A ground-state bootstrap for the XZ chain with off-diagonal exchange in a field

Each site n ∈ ℤ has a spin ½, with Pauli matrices Xₙ, Yₙ, Zₙ, and

H = Σₙ [−XₙXₙ₊₁ + XₙZₙ₊₁ + ZₙXₙ₊₁ − 0.5 ZₙZₙ₊₁ − Zₙ].

Without a trial state, bound ⟨XₙZₙ₊₁⟩ and the energy per site, e, in every translation-invariant ground state.

Bounds are rounded outwards (lower ones down, upper ones up). Widths and percentages come from the printed bounds.

A ground state is stationary and no local operator A can lower its energy, so ⟨[H, A]⟩ = 0 and ⟨A†[H, A]⟩ ≥ 0. Here

[H, Xₙ] = 2i(−Yₙ + Xₙ₋₁Yₙ − 0.5Zₙ₋₁Yₙ + YₙXₙ₊₁ − 0.5YₙZₙ₊₁),
[H, Yₙ] = 2i(Xₙ − Xₙ₋₁Xₙ − Xₙ₋₁Zₙ + 0.5Zₙ₋₁Xₙ + Zₙ₋₁Zₙ − XₙXₙ₊₁ + 0.5XₙZₙ₊₁ − ZₙXₙ₊₁ + ZₙZₙ₊₁),
[H, Zₙ] = 2i(Xₙ₋₁Yₙ − Zₙ₋₁Yₙ + YₙXₙ₊₁ − YₙZₙ₊₁).

A semidefinite program over locally translation-invariant density matrices on three spins gives only ⟨XₙZₙ₊₁⟩ ≥ −0.708. Each line adds one equation, or the real part of one inequality, rescaled and with its strings translated to the origin. It was picked for its gain and brevity, from up to 12 violated ones tried at that step. Its value at the previous optimum and the program's new bound follow.
- A = Y₁: ⟨2X₁ − 4X₁X₂ − X₁Z₂ − Z₁X₂ + 4Z₁Z₂⟩ = 0 (was 0.71), and still ⟨XₙZₙ₊₁⟩ ≥ −0.708.
- A = Z₁X₂ + iZ₁Y₂: ⟨2X₁ + 4X₁X₂ − X₁Z₂ − 5Z₁X₂ + 2Z₁Z₂ − 2X₁X₂Z₃ + 2Z₁X₂Z₃⟩ ≥ 2 (was −2.82), and now ⟨XₙZₙ₊₁⟩ ≥ −0.697.
- A = Y₁Z₂: ⟨X₁ + 2Z₁ + 2X₁Z₂ − 2X₁X₂Z₃ − 2X₁Z₂Z₃ + 2Y₁Y₂X₃ − 2Y₁Y₂Z₃ + Z₁X₂Z₃ + 2Z₁Z₂Z₃⟩ = 0 (was −3.01), and now ⟨XₙZₙ₊₁⟩ ≥ −0.692.
- A = 2Z₂ − iX₁Y₂ + iZ₁Y₂: ⟨2X₁ + 6Z₁ + 24X₁X₂ − 15X₁Z₂ − 17Z₁X₂ + 4Z₁Z₂ − 8X₁X₃ + 8X₁Z₃ + 8Z₁X₃ − 8Z₁Z₃⟩ ≥ 16 (was 13.58), and now ⟨XₙZₙ₊₁⟩ ≥ −0.677.

Starting afresh from ⟨XₙZₙ₊₁⟩ ≤ 0.708:
- A = X₁Z₂ + 2iY₁Z₂: ⟨4X₁ + Z₁ + 10X₁X₂ − 14X₁Z₂ − 4Z₁X₂ + 5Z₁Z₂ − 4Z₁X₂X₃ + 4Z₁X₂Z₃⟩ ≥ 4 (was −9.90), and now ⟨XₙZₙ₊₁⟩ ≤ 0.554.
- A = 2Z₁ − iY₁X₂ + iY₁Z₂: ⟨2X₁ + 6Z₁ + 24X₁X₂ − 17X₁Z₂ − 15Z₁X₂ + 4Z₁Z₂ − 8X₁X₃ + 8X₁Z₃ + 8Z₁X₃ − 8Z₁Z₃⟩ ≥ 16 (was 7.28), and now ⟨XₙZₙ₊₁⟩ ≤ 0.409.
- A = Y₁Z₂: ⟨X₁ + 2Z₁ + 2X₁Z₂ − 2X₁X₂Z₃ − 2X₁Z₂Z₃ + 2Y₁Y₂X₃ − 2Y₁Y₂Z₃ + Z₁X₂Z₃ + 2Z₁Z₂Z₃⟩ = 0 (was 0.69), and now ⟨XₙZₙ₊₁⟩ ≤ 0.377.
- A = X₁ − X₂ + X₁X₂: ⟨4Z₁ − 6X₁Z₂ + Y₁Y₂ − 2Z₁X₂ + 3Z₁Z₂ − X₁Z₂Z₃ + Z₁Z₂X₃⟩ ≥ 0 (was −0.85), and now ⟨XₙZₙ₊₁⟩ ≤ 0.344.

Starting afresh from e ≤ 1.991:
- A = 2Y₂ + 2iX₁X₂ + iX₁Z₂: ⟨6X₁ + 13Z₁ + 14X₁X₂ − 21X₁Z₂ − 6Y₁Y₂ − 17Z₁X₂ + 9Z₁Z₂ − 12X₁X₃ + 8X₁Z₃⟩ ≥ 12 (was −46.99), and now e ≤ 0.226.
- A = Y₂ + iY₁Y₂ − iZ₁Z₂: ⟨2X₁ − 6Z₁ − 12X₁X₂ + 9X₁Z₂ + 4Y₁Y₂ + 15Z₁X₂ − 4Z₁Z₂ − 8X₁X₃ + 4X₁Z₃ + 4Z₁Z₃⟩ ≤ −4 (was 10.41), and now e ≤ −0.175.
- A = 2Z₁ − X₂ + 2iY₁Z₂: ⟨5Z₁ + 18X₁X₂ − 17X₁Z₂ + 4Y₁Y₂ − 5Z₁X₂ + 5Z₁Z₂ + 8X₁Z₃ − 8Z₁Z₃⟩ ≥ 8 (was 0.13), and now e ≤ −0.217.

The state may be averaged over complex conjugation and over the Pauli strings that commute with H, which settles many equations. With the remaining ones that fit the window (for single strings A within it), and the inequalities of all A on k adjacent spins, the bounds are as follows. Widths are those of e, relative to the estimate |e| ≈ 2.46695 from the trial state below.

spins | k | equations | ⟨XₙZₙ₊₁⟩ | e | width / |e| | time
3 | 2 | 5 | −0.585 to −0.378 | −2.468 to −1.237 | 50% | 0.06 s
4 | 3 | 22 | −0.521 to −0.423 | −2.467 to −1.262 | 49% | 0.7 s
5 | 3 | 92 | −0.52094 to −0.478 | −2.467 to −1.918 | 22% | 3 s
6 | 3 | 376 | −0.52093 to −0.5186 (unconverged) | −2.467 to −2.440 (unconverged) | 1.1% | 55 s

A matrix-product state of bond dimension 8 has ⟨XₙZₙ₊₁⟩ = −0.52093 and proves e ≤ −2.46695. On five spins:

conditions | ⟨XₙZₙ₊₁⟩
equations only | −0.521 to 0.557
equations, k = 1 | −0.521 to −0.043
equations, k = 2 | −0.521 to −0.421
equations, k = 3 | −0.52094 to −0.478
e ≤ −2.46695 only | −0.5219 to −0.5199
equations, k = 3, e ≤ −2.46695 | −0.52094 to −0.52092

The interval from commutators, of width 0.04294, is 21 times wider than the one from the trial energy, of width 0.0020. Without a trial state, the best bounds are −0.52093 ≤ ⟨XₙZₙ₊₁⟩ ≤ −0.5186 and −2.467 ≤ e ≤ −2.440. They come from the first table's row for six spins. The programs' certificates are not printed.